Consistent marginals for the spin-½ XXZ J₁–J₂ chain

Each site n ∈ ℤ has a spin Sₙ of length ½ (ħ = 1), and

H = Σₙ [SˣₙSˣₙ₊₁ + SʸₙSʸₙ₊₁ + 1.5 (SᶻₙSᶻₙ₊₁ + SᶻₙSᶻₙ₊₂) + SˣₙSˣₙ₊₂ + SʸₙSʸₙ₊₂].

Bound the ground-state energy per site, e, by requiring a cluster's density matrix to look translation invariant.

Gaps and percentages come from the printed, rounded numbers, unless stated otherwise.

On S₁…S₄, sharing each term equally among its copies gives

K = (1/3) (Sˣ₁Sˣ₂ + Sʸ₁Sʸ₂ + Sˣ₂Sˣ₃ + Sʸ₂Sʸ₃ + Sˣ₃Sˣ₄ + Sʸ₃Sʸ₄) + (1/2) (Sᶻ₁Sᶻ₂ + Sᶻ₂Sᶻ₃ + Sᶻ₃Sᶻ₄ + Sˣ₁Sˣ₃ + Sʸ₁Sʸ₃ + Sˣ₂Sˣ₄ + Sʸ₂Sʸ₄) + (3/4) (Sᶻ₁Sᶻ₃ + Sᶻ₂Sᶻ₄),

whose translates add up to H. The sectors of K begin at −(3 + √65)/12 ≈ −0.9219 for total Sᶻ = 0 (6 states), −0.335 for ±1 (4) and 0.75 for ±2 (1). So e ≥ −0.9219 (bounds are verified and rounded outwards). Averaged over translations, the true state has the same reduced density matrix (marginal) on S₁S₂S₃ and S₂S₃S₄, and minimizing ⟨K⟩ under that condition raises the bound to −0.875. To see what matters, each row below requires one more operator to have the same mean on all its copies in the cluster. Each was picked for its gain and simplicity, from up to 13 tried at that step.

operator | copies' means in the previous optimal density matrix | e ≥ | part of the full gain so far
SˣₙSˣₙ₊₁ + SʸₙSʸₙ₊₁ | −0.16, 0.11, −0.16 | −0.8904 | 67%
SᶻₙSᶻₙ₊₁ | −0.06, 0.06, −0.06 | −0.875 | 100%

The multipliers of these conditions add terms that cancel between translates. Rounded, they give the certificate

K′ = 0.25 (Sˣ₁Sˣ₂ + Sʸ₁Sʸ₂) + 0.5 (Sˣ₂Sˣ₃ + Sʸ₂Sʸ₃) + 0.25 (Sˣ₃Sˣ₄ + Sʸ₃Sʸ₄) + 0.375 Sᶻ₁Sᶻ₂ + 0.75 Sᶻ₂Sᶻ₃ + 0.375 Sᶻ₃Sᶻ₄ + 0.5 (Sˣ₁Sˣ₃ + Sʸ₁Sʸ₃) + 0.5 (Sˣ₂Sˣ₄ + Sʸ₂Sʸ₄) + 0.75 Sᶻ₁Sᶻ₃ + 0.75 Sᶻ₂Sᶻ₄.

On ↑↑↓↓, ↑↓↑↓, ↑↓↓↑, ↓↑↑↓, ↓↑↓↑, ↓↓↑↑ the matrix is [[−0.375, 0.25, 0.25, 0.25, 0, 0], [0.25, 0, 0.125, 0.125, 0, 0], [0.25, 0.125, −0.375, 0, 0.125, 0.25], [0.25, 0.125, 0, −0.375, 0.125, 0.25], [0, 0, 0.125, 0.125, 0, 0.25], [0, 0, 0.25, 0.25, 0.25, −0.375]]. The sectors of K′ begin at −0.875 for total Sᶻ = 0, −0.462 for ±1 and 0.75 for ±2. So e ≥ −0.875.

On S₁…S₅, equal shares give −0.7232, and equal marginals on S₁…S₄ and S₂…S₅ give −0.6309.

operator | copies' means in the previous optimal density matrix | e ≥ | part of the full gain so far | lost if only this row is dropped (from unrounded values)
SˣₙSˣₙ₊₂ + SʸₙSʸₙ₊₂ | −0.30, −0.45, −0.30 | −0.6799 | 47% | 29%
SᶻₙSᶻₙ₊₁ | −0.076, −0.010, −0.010, −0.076 | −0.6537 | 75% | 9%
SᶻₙSᶻₙ₊₂ | −0.159, −0.208, −0.159 | −0.6444 | 85% | 17%
SˣₙSˣₙ₊₁ + SʸₙSʸₙ₊₁ | −0.13, −0.03, −0.03, −0.13 | −0.6309 | 100% | 15%

Rounded, the multipliers of these conditions give

K″ = 0.16 (Sˣ₁Sˣ₂ + Sʸ₁Sʸ₂) + 0.34 (Sˣ₂Sˣ₃ + Sʸ₂Sʸ₃) + 0.34 (Sˣ₃Sˣ₄ + Sʸ₃Sʸ₄) + 0.16 (Sˣ₄Sˣ₅ + Sʸ₄Sʸ₅) + 0.3 Sᶻ₁Sᶻ₂ + 0.45 Sᶻ₂Sᶻ₃ + 0.45 Sᶻ₃Sᶻ₄ + 0.3 Sᶻ₄Sᶻ₅ + 0.49 (Sˣ₁Sˣ₃ + Sʸ₁Sʸ₃) + 0.02 (Sˣ₂Sˣ₄ + Sʸ₂Sʸ₄) + 0.49 (Sˣ₃Sˣ₅ + Sʸ₃Sʸ₅) + 0.75 Sᶻ₁Sᶻ₃ + 0.75 Sᶻ₃Sᶻ₅.

On ↑↑↑↑↓, ↑↑↑↓↑, ↑↑↓↑↑, ↑↓↑↑↑, ↓↑↑↑↑ the matrix is [[0.225, 0.08, 0.245, 0, 0], [0.08, 0.375, 0.17, 0.01, 0], [0.245, 0.17, −0.45, 0.17, 0.245], [0, 0.01, 0.17, 0.375, 0.08], [0, 0, 0.245, 0.08, 0.225]]. The sectors of K″ begin at −0.63182 for total Sᶻ = ±½, −0.63281 for ±3/2 and 0.75 for ±5/2. So e ≥ −0.6329. The last row's −0.6309 uses the multipliers before rounding, in a separate certificate.

Matrix-product states of bond dimension χ give e ≤ −0.490 (χ = 2), −0.549 (χ = 4), −0.567 (χ = 8), −0.569 (χ = 16) and −0.570 (χ = 32). The best product state found has −0.375, so the correlation energy is about 0.195. The table's three lower bounds impose no condition, equal means for the terms of H, and equal marginals. The gap from the third to −0.570 is given relative to the correlation energy.

cluster | states | no condition | terms of H | marginals | gap | time
S₁S₂S₃ | 8 | −0.875 | −0.875 | −0.875 | 156% | 0.4 s
S₁…S₄ | 16 | −0.9219 | −0.875 | −0.875 | 156% | 0.04 s
S₁…S₅ | 32 | −0.7232 | −0.6309 | −0.6309 | 31% | 0.06 s
S₁…S₆ | 64 | −0.734 | −0.628 | −0.625 | 28% | 0.09 s
S₁…S₇ | 128 | −0.644 | −0.610 | −0.606 | 18% | 0.1 s
S₁…S₈ | 256 | −0.687 | −0.609 | −0.606 | 18% | 2 s

Hence −0.606 ≤ e ≤ −0.570. The lower bound comes from the marginals on S₁…S₇, by a separate certificate that is not printed. On S₁…S₈, operators outside H close 8% of the gap left at −0.609.

uncertified mean | optimum on 4 spins | on 8 | trial state
SˣₙSˣₙ₊₁ + SʸₙSʸₙ₊₁ | 0.000 | −0.031 | −0.084
SᶻₙSᶻₙ₊₁ | 0.000 | −0.013 | −0.040
SˣₙSˣₙ₊₂ + SʸₙSʸₙ₊₂ | −0.500 | −0.297 | −0.225
SᶻₙSᶻₙ₊₂ | −0.250 | −0.172 | −0.134

The optimum has entropy under 0.01 bits on S₁…S₄ but 1.00 on S₁S₂S₃, a drop that no translation-invariant state can have. On S₁…S₈ the drop is 1.0 bits.

With coefficient g on O = SᶻₙSᶻₙ₊₁ + SᶻₙSᶻₙ₊₂, equal marginals within S₁…S₇ and freshly optimized trial states with χ ≤ 16 give:

g | e ≥ | e ≤ | product state | gap | ⟨O⟩ at the optimum | in the trial state
0.375 | −0.415 | −0.390 | −0.281 | 23% | −0.151 | −0.143
0.75 | −0.474 | −0.446 | −0.281 | 17% | −0.164 | −0.155
1.5 | −0.606 | −0.569 | −0.375 | 19% | −0.185 | −0.174
2.25 | −0.751 | −0.706 | −0.563 | 31% | −0.202 | −0.191
3 | −0.907 | −0.858 | −0.750 | 45% | −0.214 | −0.216